The anatomy of a DQG certificate for NaO⁻, (8e, 8o)

The bond length is set to 1.94 Å. H is the Coulomb Hamiltonian of 8 electrons in the 8 natural orbitals of a ¹A₁ CASSCF/cc-pVDZ solution, with 6 inner orbitals (4 a₁, 1 b₁, 1 b₂) kept full. This finite model is defined by its integrals in double precision, and its lower bounds say nothing about the continuum.

Orbitals (C2v labels; main atomic weights; outer means beyond the valence shells):
1 (a₁): O 2sσ
2 (b₁), 3 (b₂): O 2pπ
4 (a₁): σ; O 2p 51%, Na 3s 35%
5 (a₁): σ*; O 2p 49%, Na 3s 31%
6 (b₁), 7 (b₂): outer O pπ
8 (a₁): partly outer O sσ

The determinant Φ with occupations |22220000⟩ lies at −236.5332 hartree. E is H's lowest singlet eigenvalue, in millihartree (mEh) from there, and −E will be called the correlation energy. Which spin and symmetry blocks of the D, Q and G conditions carry the lower bound, and which squares hold its slack?

Energy bounds are rounded outwards (lower ones down, upper ones up). The gaps and percentages that follow come from the printed numbers, except the channels' shares in Φ and Ψ, which are rounded to add up to 100%.

⟨H⟩ is linear in the one- and two-electron density matrices (the moments), so its minimum under conditions that every state obeys is a lower bound, here certified in interval arithmetic. The minimizing moments are called the optimum. With annihilators a, occupations n = a†a and their total N, ⟨B†B⟩ ≥ 0 for any linear combination B of monomials aa (D), a†a† (Q) or a†a (G). For aaa (T1) or a†aa (T2), the three-electron terms cancel in ⟨B†B + BB†⟩ ≥ 0. T2′ is ⟨B†B + CC†⟩ ≥ 0, where C is of type a†aa and B adds single annihilators to it. The moments are spin-invariant, and obey the sum rules ⟨X(N − 8)⟩ = ⟨XS_z⟩ = 0 for X = 1 or a†a. So the 8 electrons form 10 singlet and 18 triplet pairs, as do the 8 holes. The singlet operators are P(p,q) = (a_p↑a_q↓ + a_q↑a_p↓)/√2, P(p,p) = a_p↑a_p↓ and C(p,q) = (a†_p↑a_q↑ + a†_p↓a_q↓)/√2, and the triplets are represented by R(p,q) = a_p↑a_q↑ and M(p,q) = a†_p↑a_q↓. Each condition thus splits into a singlet and a triplet channel, which are matrices with a row for each operator.

Full CI (492 ¹A₁ functions) gives a state Ψ with the leading weights |22220000⟩ 0.636, |22202000⟩ 0.330, |21120110⟩ 0.0054, |21102110⟩ 0.0033, |20220200⟩ 0.0033, |22020020⟩ 0.0033 and occupations 1.988, 1.973, 1.973, 1.313, 0.687, 0.026, 0.026, 0.013. Ψ proves E ≤ −222.837 and is numerically exact, so a lower bound's gap to that is its own slack. DQG gives E ≥ −236.85 in 0.1 s, a gap of 14.013 mEh, or 6.3% of the correlation energy.

The multipliers found write H − L = Σ w B†B, with L the bound and w ≥ 0 in mEh, up to the sum rules and the spin average. So in Φ the squares add up to −L = 236.85 mEh. These are the largest, with the leading terms of each normalized B (all such details are uncertified).
block | terms of B that annihilate Φ | its other terms | w | ⟨B†B⟩ in Φ | product
G singlet A₁ | 0.58 C(1,8) − 0.50 C(2,6) + 0.50 C(3,7) + … | 0.19 C(5,4) + 0.14 C(4,4) − 0.12 C(6,2) + 0.12 C(7,3) − 0.08 C(1,1) + … | 1772 | 0.072 | 128
G singlet A₁ | 0.49 C(4,5) + 0.39 C(2,6) − 0.39 C(3,7) + … | 0.31 C(5,4) + 0.28 C(4,4) − 0.10 C(2,2) − 0.10 C(3,3) − 0.08 C(1,1) + … | 204 | 0.10 | 20.4
Q singlet A₁ | 0.78 P†(1,1) + 0.32 P†(2,2) + 0.32 P†(3,3) + … | 0.17 P†(5,5) + 0.05 P†(6,6) + 0.05 P†(7,7) + 0.04 P†(8,8) + … | 477 | 0.037 | 17.6
G singlet A₁ | 0.70 C(1,8) − 0.30 C(1,4) + 0.28 C(2,6) + … | −0.20 C(5,4) − 0.14 C(4,4) + 0.07 C(2,2) + 0.07 C(3,3) + 0.03 C(5,1) + … | 420 | 0.041 | 17.2
That is 77% of the sum.

In Ψ they add up to the gap, and the bound would be exact if every B annihilated Ψ. These are the largest there.
block | terms of B that annihilate Φ | its other terms | w | ⟨B†B⟩ in Ψ | product
G triplet A₁ | 0.63 M(1,8) − 0.52 M(2,6) + 0.52 M(3,7) + … | 0.07 M(6,2) − 0.07 M(7,3) − 0.04 M(5,4) − 0.04 M(8,1) − 0.02 M(8,4) | 790 | 0.0016 | 1.26
G singlet A₁ | 0.58 C(1,8) − 0.50 C(2,6) + 0.50 C(3,7) + … | 0.19 C(5,4) + 0.14 C(4,4) − 0.12 C(6,2) + 0.12 C(7,3) − 0.08 C(1,1) + … | 1772 | 0.00051 | 0.904
G singlet A₁ | 0.57 C(1,4) − 0.53 C(1,5) + 0.32 C(1,8) + … | 0.20 C(1,1) − 0.19 C(4,4) − 0.17 C(5,4) + … | 311 | 0.0025 | 0.778
D triplet A₁ | 0.62 R(1,8) − 0.56 R(2,6) + 0.56 R(3,7) + … | none above 0.01 | 1851 | 0.00039 | 0.722
That is 26% of the sum.

Each channel's share of those two sums, over all its squares before rounding, and the bound without it:
channel | rows | in Φ | in Ψ | E ≥ without it | factor on the gap
D singlet | 36 | 2% | 5% | −240.82 | ×1.28
D triplet | 28 | < 1% | 21% | −249.9 | ×1.93
Q singlet | 36 | 14% | 12% | −281.5 | ×4.19
Q triplet | 28 | < 1% | 1% | −236.97 | ×1.01
G singlet | 64 | 76% | 44% | −1181 | ×68.4
G triplet | 64 | 8% | 17% | −244.9 | ×1.57

Without the G singlet, the optimum violates G, for example on orbitals 2 [O 2pπ], 4 [σ], 5 [σ*] and 6 [outer O pπ]. Take B₁ = a†₅↑a₄↑, B₂ = a†₄↓a₅↓ and B₃ = a†₂↑a₆↑.
rounded mean of | Ψ | optimum
B₁†B₁ = n₄↑(1−n₅↑) = n₄↑ − n₄↑n₅↑ | 0.655 | 0.608
B₂†B₂ = (1−n₄↓)n₅↓ = n₅↓ − n₄↓n₅↓ | 0.343 | 0.389
B₃†B₃ = (1−n₂↑)n₆↑ = n₆↑ − n₂↑n₆↑ | 0.012 | 0.125
B₁†B₂ = a†₄↑a₅↑a†₄↓a₅↓ = a†₄↑a†₄↓a₅↓a₅↑ | −0.472 | −0.481
B₁†B₃ = a†₄↑a₅↑a†₂↑a₆↑ = −a†₂↑a†₄↑a₆↑a₅↑ | 0.004 | 0.211
B₂†B₃ = a†₅↓a₄↓a†₂↑a₆↑ = −a†₂↑a†₅↓a₆↑a₄↓ | −0.003 | 0.114
For B = B₁ + B₂ − B₃, the last column gives ⟨B†B⟩ = 0.608 + 0.389 + 0.125 − 2×0.481 − 2×0.211 − 2×0.114 = −0.490, against 0.064 in Ψ.

Without the Q singlet, the optimum violates Q, for example on orbitals 4 [σ] and 5 [σ*]. Take B₁ = a†₅↑a†₅↓ and B₂ = a†₄↑a†₄↓.
rounded mean of | Ψ | optimum
B₁†B₁ = (1−n₅↑)(1−n₅↓) = 1 − n₅↑ − n₅↓ + n₅↑n₅↓ | 0.654 | 0.307
B₂†B₂ = (1−n₄↑)(1−n₄↓) = 1 − n₄↑ − n₄↓ + n₄↑n₄↓ | 0.341 | 0.138
B₁†B₂ = a₅↓a₅↑a†₄↑a†₄↓ = a†₄↑a†₄↓a₅↓a₅↑ | −0.472 | −0.300
In the last column the cross term's size exceeds the Cauchy–Schwarz limit √(0.307×0.138) = 0.206. For B = B₁ + B₂, ⟨B†B⟩ = 0.307 + 0.138 − 2×0.300 = −0.155, against 0.051 in Ψ.

Without the D triplet, the optimum violates D, for example on orbitals 2 [O 2pπ] and 6 [outer O pπ]. For B = a₆↑a₂↑, B†B = n₂↑n₆↑ has the mean 0.001 in Ψ, but −0.007 in that optimum.

Without the G triplet, the optimum violates G, for example on orbitals 4 [σ] and 5 [σ*]. Take B₁ = a†₅↑a₄↓, B₂ = a†₄↑a₅↓ and B₃ = a†₅↑a₅↓.
rounded mean of | Ψ | optimum
B₁†B₁ = n₄↓(1−n₅↑) = n₄↓ − n₄↓n₅↑ | 0.6549 | 0.6493
B₂†B₂ = (1−n₄↑)n₅↓ = n₅↓ − n₄↑n₅↓ | 0.3423 | 0.3284
B₃†B₃ = (1−n₅↑)n₅↓ = n₅↓ − n₅↑n₅↓ | 0.0022 | 0.0066
B₁†B₂ = a†₄↓a₅↑a†₄↑a₅↓ = −a†₄↑a†₄↓a₅↓a₅↑ | 0.4723 | 0.4580
B₁†B₃ = (1 − n₅↑)a†₄↓a₅↓ | −0.0005 | 0.0017
B₂†B₃ = −n₅↓a†₅↑a₄↑ | −0.0005 | 0.0114
For B = 2B₁ − 3B₂ + 3B₃, the last column gives ⟨B†B⟩ = 4×0.6493 + 9×0.3284 + 9×0.0066 − 12×0.4580 + 12×0.0017 − 18×0.0114 = −0.0686, against 0.0555 in Ψ.

Without the D singlet, the optimum violates D, for example on orbitals 4 [σ], 5 [σ*] and 8 [partly outer O sσ]. Take B₁ = a₄↓a₄↑, B₂ = a₅↓a₅↑ and B₃ = a₈↓a₈↑.
rounded mean of | Ψ | optimum
B₁†B₁ = n₄↑n₄↓ | 0.654 | 0.669
B₂†B₂ = n₅↑n₅↓ | 0.341 | 0.329
B₃†B₃ = n₈↑n₈↓ | 0.002 | 0.003
B₁†B₂ = a†₄↑a†₄↓a₅↓a₅↑ | −0.472 | −0.441
B₁†B₃ = a†₄↑a†₄↓a₈↓a₈↑ | −0.002 | −0.051
B₂†B₃ = a†₅↑a†₅↓a₈↓a₈↑ | 0.002 | −0.014
For B = B₁ + B₂ + 2B₃, the last column gives ⟨B†B⟩ = 0.669 + 0.329 + 4×0.003 − 2×0.441 − 4×0.051 − 4×0.014 = −0.132, against 0.059 in Ψ.

Dropping a single symmetry block of G gives these lower bounds, and factors on the gap.
symmetry | rows | singlet | triplet
A₁ | 24 | −1181 (×68.4) | −244.5 (×1.55)
A₂ | 8 | −239.55 (×1.19) | −237.30 (×1.03)
B₁ | 16 | −245.2 (×1.60) | −237.56 (×1.05)
B₂ | 16 | −245.2 (×1.60) | −237.56 (×1.05)

Adding three-index channels to DQG, one at a time:
added | rows | E ≥ | gap closed | seconds
T1 doublet | 168 | −229.38 | 53% | 0.2
T1 quartet | 56 | −235.40 | 10% | 0.1
T2′ doublet | 520 | −223.359 | 96% | 1.2
T2′ quartet | 224 | −231.35 | 39% | 0.3
all four | 968 | −223.346 | 96% | 1.7